Weighted clusters for the spin-1/2 Heisenberg model on a five-coordinated trigonal net, J = (1, 0.5, −0.6)

Spins 1/2 sit on an infinite five-coordinated trigonal net. Its 3D cell has six sites (A1 to A6), and A3(0,0,−1) is A3 shifted by (0,0,−1) cells. Each cell's 15 bonds form three symmetry classes:
class 1, J₁ = 1: A1–A5, A2–A3, A4–A6 (making dimers)
class 2, J₂ = 0.5: A1–A3(0,0,−1), A1–A6, A2–A4(0,−1,−1), A2–A5(−1,−1,1), A3–A6(0,0,−1), A4–A5(−1,0,0) (making chains)
class 3, J₃ = −0.6: A1–A2, A1–A2(1,1,0), A3–A4, A3–A4(0,−1,0), A5–A6(0,0,−1), A5–A6(1,0,−1) (making chains)
H = Σ J Sᵢ·Sⱼ counts each bond once, with ħ = 1. Bound the ground-state energy per site, e.

Bounds are rounded outwards (lower ones down, upper ones up). Unless stated otherwise, gaps and percentages come from the printed numbers.

Let c₁, c₂, c₃ be the means of ⟨S·S⟩ over each class. Then e = 0.5 c₁ + 0.5 c₂ − 0.6 c₃. Adding angular momenta shows −c₃ ≥ −1/4 on a bond and c₁ + c₂ ≥ −1 on a two-arm star (A1, A5, A6). Multiplying by 0.6 and 0.5 and summing gives e ≥ −0.6500.

Any state bounds e from above. These repeat a unit along the given cell vectors, perhaps with commuting or disjoint gates on top, so that interval arithmetic can evaluate them on the infinite lattice.
optimized unit | repeated by | e ≤
six unentangled spins | (1,0,0) (0,1,0) (0,0,1) | −0.3009
six spins with 15 commuting gates exp(−iθSᶻSᶻ), one a bond, in local axes | (1,0,0) (0,1,0) (0,0,1) | −0.3873
two 12-site clusters | (1,1,−2) (1,0,1) (0,1,1) | −0.3896
two 12-site clusters joined by six 4-site gates | (1,1,−2) (1,0,1) (0,1,1) | −0.3959

For Anderson's cluster bound, spread one cell's total couplings, 3 for c₁, 3 for c₂ and −3.6 for c₃, over the matching terms in a cluster, to make an operator W. Averaged over its symmetry copies, ⟨W⟩ = 6e in the ground state, so e ≥ λ/6 for its lowest eigenvalue λ. The weights can be tuned, and other terms added with weights that cancel over equivalent places, since neither changes that average. These are five of 46 clusters tried with tuned weights, each the best trade-off of bound and simplicity in its size range, except III, picked as a weaker contrast:
I, a pentagon with one of its 15 neighbours: A1, A2, A3, A4, A6, A6(0,0,−1)
II, a pentagon with three of its 15 neighbours: A1, A2, A3, A4, A6, A1(0,0,1), A5(0,0,1), A6(0,0,−1)
III, a square with four of its twelve neighbours and two further sites: A1, A2, A4(0,−1,−1), A3(0,0,−1), A3, A2(0,0,−1), A5, A6(0,−1,−1), A6(0,0,−1), A5(−1,−1,0)
IV, a pentagon with six of its 15 neighbours: A1, A2, A3, A4, A6, A1(0,0,1), A5(0,0,1), A6(0,0,−1), A5, A5(−1,0,0), A3(0,0,−1)
V, a class-2 bond with seven of its eight neighbours and four further sites: A1, A3(0,0,−1), A2, A4(0,−1,−1), A5, A2(0,0,−1), A4(0,0,−1), A6(0,0,−2), A6, A6(0,0,−1), A1(0,0,−1), A3, A5(0,0,−1)

The table has certified lower bounds on e, with the number of free weights in brackets. The gap is from a row's best bound to the best trial state's energy, relative to that energy's magnitude, 0.3959.
cluster | sites | bonds by class | equal weights | tuned weights | added pair terms | added four-site terms | gap | seconds
I | 6 | 2+2+2 | −0.5554 | −0.5491 (3) | −0.5405 (6) | −0.5392 (9) | 36% | <0.1
II | 8 | 3+3+3 | −0.5281 | −0.5013 (6) | −0.4915 (15) | −0.4885 (60) | 23% | 0.3
III | 10 | 4+4+4 | −0.5308 | −0.5236 (3) | −0.5134 (7) | −0.5124 (10) | 29% | 0.3
IV | 11 | 4+5+5 | −0.5198 | −0.4851 (11) | −0.4781 (32) | not run | 21% | 1
V | 13 | 5+6+6 | −0.5111 | −0.4811 (14) | −0.4732 (50) | not run | 20% | 7
On V, tuned weights close 26% of the gap from −0.5111 and added pair terms 6.9%. The 8 sites of II beat the 10 of III by 0.0239.

Number the sites of V from 1 to 13. Each row's terms share its weight evenly.
for | terms | equal weight | mean in a ground state of that W | tuned weight
c₁ | 1–5 | 0.6 | −0.473 | 0.66
c₁ | 2–6 | 0.6 | −0.484 | 0.75
c₁ | 3–12 | 0.6 | −0.491 | 0.28
c₁ | 7–10 | 0.6 | −0.539 | 1.18
c₁ | 11–13 | 0.6 | −0.646 | 0.13
c₂ | 1–2 | 0.5 | −0.196 | 0.74
c₂ | 1–9 | 0.5 | −0.435 | 0.27
c₂ | 2–8 | 0.5 | −0.397 | 0.41
c₂ | 3–4 | 0.5 | −0.432 | 0.09
c₂ | 10–11 | 0.5 | −0.205 | 0.75
c₂ | 10–12 | 0.5 | −0.300 | 0.74
c₃ | 1–3 | −0.6 | 0.139 | −0.48
c₃ | 2–4 | −0.6 | 0.216 | 0.03
c₃ | 2–7 | −0.6 | 0.161 | −1.12
c₃ | 5–10 | −0.6 | 0.090 | −1.16
c₃ | 6–11 | −0.6 | 0.082 | −0.67
c₃ | 8–13 | −0.6 | 0.151 | −0.2
Equal weights let c₂ be −0.435 on 1–9 but −0.196 on the equivalent 1–2. Tuning gives these two terms the weights 0.27 and 0.74, and both means become −0.282 in a mixture of the tuned W's lowest states. For total Sᶻ = 1/2, 3/2, 5/2, 7/2, 9/2, W's lowest levels are −2.8871, −2.8713, −2.7814, −2.5679, −2.0476, and no other sector goes below the least of them. With these rounded weights, interval Cholesky factorization proves W ≥ −2.8872, so e ≥ −0.4812. The table's −0.4811 comes from a separate certificate, with the weights tuned to seven decimals.

That optimum still tells apart operators that the lattice makes equivalent. Added terms equalize the sets (a), (b) and (c) in turn, each the best of up to four tried, using twelve of the 36 further free weights.
set | added terms | mean just before its turn | weight
(a) | S·S on 1–10 | −0.071 | 0.04
(a) | S·S on 1–12 | −0.084 | 0.04
(a) | S·S on 2–10 | −0.069 | 0.11
(a) | S·S on 2–11 | −0.070 | 0.22
(a) | S·S on 4–6 | −0.155 | −0.58
(a) | S·S on 8–11 | −0.089 | 0.04
(a) | S·S on 9–12 | 0.081 | 0.13
(b) | S·S on 1–6 | 0.202 | 0.12
(b) | S·S on 4–12 | 0.168 | −0.26
(b) | S·S on 5–9 | 0.209 | 0.18
(b) | S·S on 7–12 | 0.204 | 0.16
(b) | S·S on 10–13 | 0.186 | −0.2
(c) | S·S on 2–3 | −0.142 | 0.13
(c) | S·S on 5–11 | −0.178 | −0.06
(c) | S·S on 7–8 | −0.187 | −0.07
The 17 earlier weights are now 0.65, 1.21, 0.28, 0.75, 0.11, 1.04, 0.4, 0.62, −0.05, 0.42, 0.57, −0.4, −0.97, −0.84, −0.84, −0.37, −0.18. With this rounding, W ≥ −2.8546, so e ≥ −0.4758, a gain of 0.0054. With unrounded weights, the three steps bring 76%, 16% and 8% of the gain. The table's −0.4732 comes from a separate certificate, with all 50 free weights tuned to seven decimals.

The best lower bound is the table's entry for V with added pair terms, whose certificate isn't printed. So −0.4732 ≤ e ≤ −0.3959, which is 0.0950 to 0.1723 below the unentangled state's −0.3009. Diagonalizing 18 sites with periods (1,1,−1) (1,0,1) (0,1,1) gives an uncertified −0.4442.
uncertified mean | optimum of cluster V | best trial state | difference × coefficient in e
c₁ | −0.5350 | −0.5846 | −0.0248
c₂ | −0.2617 | −0.1212 | 0.0703
c₃ | 0.1246 | 0.0717 | 0.0317
The last column adds up to 0.0772, which differs from cluster V's gap of 0.0773 owing to rounding.

Retuning cluster V, without added terms, at other values of J₂ gives these bounds, beside its uncertified means:
J₂ | e ≥ | c₁ | c₂ | c₃
−0.1 | −0.4290 | −0.65 | 0.11 | 0.16
0.1 | −0.4174 | −0.68 | −0.04 | 0.12
0.3 | −0.4377 | −0.63 | −0.15 | 0.13
0.7 | −0.5475 | −0.41 | −0.37 | 0.14
0.9 | −0.6268 | −0.34 | −0.42 | 0.14
1.3 | −0.8007 | −0.27 | −0.45 | 0.14
Used as a trial state at another J₂, the original ground state has energy e + (c₂)(J₂ − 0.5), which can't be below that row's bound. Since e ≤ −0.3959, J₂ = 1.3 gives c₂ ≥ (−0.8007 + 0.3959)/0.8 ≥ −0.506 and J₂ = 0.1 gives c₂ ≤ (−0.4174 + 0.3959)/(−0.4) ≤ 0.054.